Building a superpotential for a sum of inverse powers, one function at a time

In the continuum in three dimensions, H = −∇² + V(r) (ħ = 1, mass ½), with V(r) = −4/√r + 2/r. Bound the lowest level E with ℓ = 0 and with ℓ = 1 by factorizing H. Errors are relative to the binding energy.

Bounds are rounded outwards (lower ones down, upper ones up). Errors come from the printed numbers, unless stated otherwise.

For ℓ = 0 and any φ(r), let A = d/dr − 1/r + φ. On reduced radial functions H = A†A + L, where L = V + φ′ + 2φ/r − φ², so E ≥ inf L (Barta), as A†A ≥ 0. If the solution of Au = 0 has a finite norm and energy, it gives the upper bound ⟨L⟩. Maximizing inf L is a convex problem. Of 27 candidate terms, each step adds the one that does best and can be rounded and proved in interval arithmetic, with near ties going to the shorter formula. A few of the others, picked by rank, are compared with it, using unrounded and uncertified optima. The tables give each step's bounds, L at a few radii, and the time to round and prove the lower bound. Errors are measured from the middle of the node count's interval.

1. Alone, r/(25 + r²) leaves an error of 1.8%. Using r e^(−0.2r) instead would make it 1.4 times as large, and using r e^(−0.04r²) instead would make it 2.0 times as large. With φ = 5.2r/(25 + r²), L = 2/r − 4/√r + 15.6/(25 + r²) − 37.44r²/(25 + r²)² ≥ −1.479, tightest at r ≈ 3.5. Here u = r (25 + r²)^(−2.6).
2. Adding r e^(−0.04r²) removes 38% of the error. That gain would be 53% as large with r e^(−0.1r), 12% with 1/(1 + r) and 2.1% with 1/√r. With φ = 8r/(25 + r²) − 0.11r e^(−0.04r²), L = 2/r − 4/√r − 0.33e^(−0.04r²) + 0.0088r²e^(−0.04r²) − 0.0121r²e^(−0.08r²) + 24/(25 + r²) + 1.76r²e^(−0.04r²)/(25 + r²) − 80r²/(25 + r²)² ≥ −1.469, tightest at r ≈ 1.4 and 4.3. Here u = r (25 + r²)⁻⁴ exp(−1.375e^(−0.04r²)).
3. Adding r e^(−r²) removes 19% of the error. That gain would be 90% as large with r/√(4 + r²), 23% with 1/(10 + r) and 2.3% with 1/√r. With φ = 8r/(25 + r²) − 0.1113r e^(−0.04r²) − 0.04r e^(−r²), φ′ = −8(5 + r)(r − 5)/(25 + r²)² + 0.004452(2r² − 25)e^(−0.04r²) + 0.04(2r² − 1)e^(−r²) and L ≥ −1.466, tightest at r ≈ 1.1 and 4.1.

A validated node count gives −1.45299 < E < −1.45298.
step | lower | error | upper | error | L(0.5) | L(1.6) | L(2.9) | L(4.5) | L(8) | time
1 | −1.479 | 1.8% | −1.4471 | 0.41% | −1.054 | −1.472 | −1.474 | −1.467 | −1.291 | 20 ms
2 | −1.469 | 1.1% | −1.4511 | 0.13% | −1.048 | −1.466 | −1.462 | −1.468 | −1.430 | 30 ms
3 | −1.466 | 0.90% | −1.4515 | 0.10% | −1.127 | −1.459 | −1.461 | −1.465 | −1.428 | 60 ms

Refitting without one term multiplies the final unrounded error by 3.8 (r/(25 + r²)), 1.8 (r e^(−0.04r²)) and 1.2 (r e^(−r²)). At step 3 the dual optimum (uncertified), the lowest-energy distribution that these terms can't rule out, puts probabilities 0.423 and 0.577 at r ≈ 1.12 and 4.49. Its ⟨r⟩ ≈ 3.06 and ⟨V⟩ ≈ −1.68 compare with the true 3.08 and −1.65.

For ℓ = 1, L = V + φ′ + 4φ/r − φ².

1. Alone, r/√(4 + r²) leaves an error of 2.4%. Using r/(25 + r²) instead would make it 1.2 times as large, and using r e^(−0.2r) instead would make it 1.2 times as large. With φ = 0.53r/√(4 + r²), L = 2/r − 4/√r + 2.65/√(4 + r²) − 0.2809r²/(4 + r²) − 0.53r²/(4 + r²)^(3/2) ≥ −1.228, tightest at r ≈ 4.3. Here u = r² exp(−0.53√(4 + r²)).
2. Adding r e^(−0.5r) removes 90% of the error. That gain would be 96% as large with r/√(25 + r²). With φ = 0.616r/√(4 + r²) − 0.175r e^(−0.5r), L = 2/r − 4/√r + 3.08/√(4 + r²) − 0.875e^(−0.5r) + 0.0875r e^(−0.5r) − 0.379456r²/(4 + r²) + 0.2156r²e^(−0.5r)/√(4 + r²) − 0.616r²/(4 + r²)^(3/2) − 0.030625r²e^(−r) ≥ −1.2016, tightest at r ≈ 5.2. Here u = r² exp(−0.616√(4 + r²) − 0.7e^(−0.5r) − 0.35r e^(−0.5r)).
3. Adding r/√(400 + r²) removes 73% of the error. That gain would be 94% as large with r e^(−0.2r). With φ = 0.52r/√(4 + r²) − 0.116r e^(−0.5r) + 0.2876r/√(400 + r²), φ′ = 2.08/(4 + r²)^(3/2) + 0.058(r − 2)e^(−0.5r) + 115.04/(400 + r²)^(3/2) and L ≥ −1.19945, tightest at r ≈ 3.2 and 6.5.

A validated node count gives −1.19866799 < E < −1.19866797.
step | lower | error | upper | error | L(1) | L(3) | L(4.7) | L(6.8) | L(10) | time
1 | −1.228 | 2.4% | −1.1958 | 0.24% | −0.918 | −1.204 | −1.226 | −1.193 | −1.125 | 30 ms
2 | −1.2016 | 0.24% | −1.19849 | 0.015% | −1.1840 | −1.1998 | −1.2014 | −1.1985 | −1.1717 | 40 ms
3 | −1.19945 | 0.065% | −1.1986585 | 0.00079% | −1.1598 | −1.19942 | −1.19910 | −1.19942 | −1.19504 | 0.1 s

At step 3 the dual optimum (uncertified), the lowest-energy distribution that these terms can't rule out, puts probabilities 0.49 and 0.51 at r ≈ 3.06 and 6.61. Its ⟨r⟩ ≈ 4.87 and ⟨V⟩ ≈ −1.44 compare with the true 4.88 and −1.44.

These factorizations alone put the excitation energy between 0.252 and 0.268.